Bounds from concavity in the Hubbard model on the triangular tube at n = 5/3

Spin-½ electrons move on an infinite one-dimensional lattice with sites A, B and C in each cell. Each cell's bonds, with the far end's cell offset in brackets, are of two types:
  α (legs): A–A(1), B–B(1), C–C(1), with t = 1
  β (rungs): A–B, A–C, B–C, with t = 0.7
Each site has four bonds.

  H = −Σ_bonds t T_ij + Σ_sites U d_i,

with T_ij = Σ_σ (c†_iσ c_jσ + h.c.), n_i = n_i↑ + n_i↓ and d_i = n_i↑ n_i↓. Here U = 4. There are n = 5/3 electrons per site, or 5 per cell, and e is the ground-state energy per site. Let x = 0.7 be the hopping on the β bonds. What do energy bounds at other values of x prove about w = ⟨∂H/∂x⟩ per site, in any ground state at x = 0.7?

Bounds on e and w are rounded outwards (lower ones down, upper ones up), and a tiny safety margin can shift even round values. Gaps come from the printed numbers.

Here w = −⟨T_ij on β bonds⟩, averaged over equivalent terms. The ground state at x = 0.7 is a trial state at any other x, so e(x) ≤ e(0.7) + (x − 0.7)w. A lower bound at a larger x therefore limits w from below, and one at a smaller x from above.

Lower bounds come from Anderson's argument. In a symmetry-averaged state equivalent terms have equal means, so one cell of H − μ Σ n_i has the same mean as any cluster operator h with the same total coefficient for each type of term. That mean is at least the lowest level of h over all particle numbers. All sites are equivalent. The coefficients are optimized on the sites A0 B0 C0 A1, and then on A0 B0 C0 A1 B1 C1 A2 B2, there with T_ij and S_i·S_j allowed on further pairs (S_i the spin at i), in 7 s a point. Sites are named by position, so B1 is site B of cell 1. Upper bounds are from matrix-product states of bond dimension up to 56. The gap between the two is given relative to the energy that the upper bound gains over uncorrelated sites, filled at random so as to minimize just the on-site terms.

At x = 0.7, with sites numbered from 1 as listed, the coefficients on four sites, at μ = 6.7, round to
  h = −3 T_14 − 1.4(T_12 + T_13)/2 − 0.7 T_23 + 2.16 d_1 + 7.33(d_2 + d_3)/2 + 2.51 d_4 − 5.86 n_1 − 8.73(n_2 + n_3)/2 − 5.51 n_4.
With 0, 1, 2, … electrons the lowest levels are about 0.00, −8.83, −16.70, −21.66, −25.82, −27.42, −28.200, −28.200, −28.200. The proved minimum gives e ≥ [−28.2001 + 6.7 × 5]/3 ≥ 1.766.

At x = 1.4, the coefficients on four sites, at μ = 7.4, round to
  h = −3 T_14 − 2.8(T_12 + T_13)/2 − 1.4 T_23 + 2.07 d_1 + 7.15(d_2 + d_3)/2 + 2.78 d_4 − 6.48 n_1 − 9.95(n_2 + n_3)/2 − 5.77 n_4.
The levels are about 0.00, −9.83, −18.90, −24.67, −29.61, −31.49, −32.400, −32.400, −32.400. The proved minimum gives e ≥ [−32.4001 + 7.4 × 5]/3 ≥ 1.533.

The table's other lower bounds, including all those on 8 sites, come from separate certificates that are not shown. Unless stated otherwise, what follows uses the better lower bound in each row.
x | lower bound, 4 sites | lower bound, 8 sites | upper bound | uncorrelated sites | gap
0 | 1.999 | 1.999 | – | – | –
0.175 | 1.941 | 1.978 | – | – | –
0.35 | 1.883 | 1.931 | 2.022 | 2.667 | 14%
0.525 | 1.824 | 1.878 | – | – | –
0.7 | 1.766 | 1.823 | 1.909 | 2.667 | 11%
1.05 | 1.649 | 1.709 | – | – | –
1.4 | 1.533 | 1.595 | 1.679 | 2.667 | 8.5%
2.1 | 1.299 | 1.364 | – | – | –
2.8 | 1.066 | 1.133 | – | – | –

The chords from x = 0.7 are:
  to 0: w ≤ (1.909 − 1.999)/0.7 ≤ −0.128
  to 0.175: w ≤ (1.909 − 1.978)/0.525 ≤ −0.131
  to 0.35: w ≤ (1.909 − 1.931)/0.35 ≤ −0.062
  to 0.525: w ≤ (1.909 − 1.878)/0.175 ≤ 0.178
  to 1.05: w ≥ (1.709 − 1.909)/0.35 ≥ −0.572
  to 1.4: w ≥ (1.595 − 1.909)/0.7 ≥ −0.449
  to 2.1: w ≥ (1.364 − 1.909)/1.4 ≥ −0.390
  to 2.8: w ≥ (1.133 − 1.909)/2.1 ≥ −0.370
So −0.370 ≤ w ≤ −0.131, from x = 2.8 and 0.175. The trial state has −0.325 (uncertified). With four sites the range is −0.402 to −0.128. The short chord to 1.05 is not the best, and over so small a step the gap 0.086 amounts to 0.25 in w.

At x = 0.35 the best chords go to 2.8 and 0: w ≥ (1.133 − 2.022)/2.45 ≥ −0.363 and w ≤ (2.022 − 1.999)/0.35 ≤ 0.066, against −0.317 in the trial state.
At x = 1.4 the best chords go to 2.8 and 0.175: w ≥ (1.133 − 1.679)/1.4 ≥ −0.390 and w ≤ (1.679 − 1.978)/1.225 ≤ −0.244, against −0.329 in the trial state.
These two ranges overlap, so they do not prove that w changes at all. Concavity also fills in the table: e(0.875) is at least the average of 1.823 and 1.709, so at least 1.766, and at most 1.909 + 0.175 × (−0.131) ≤ 1.887.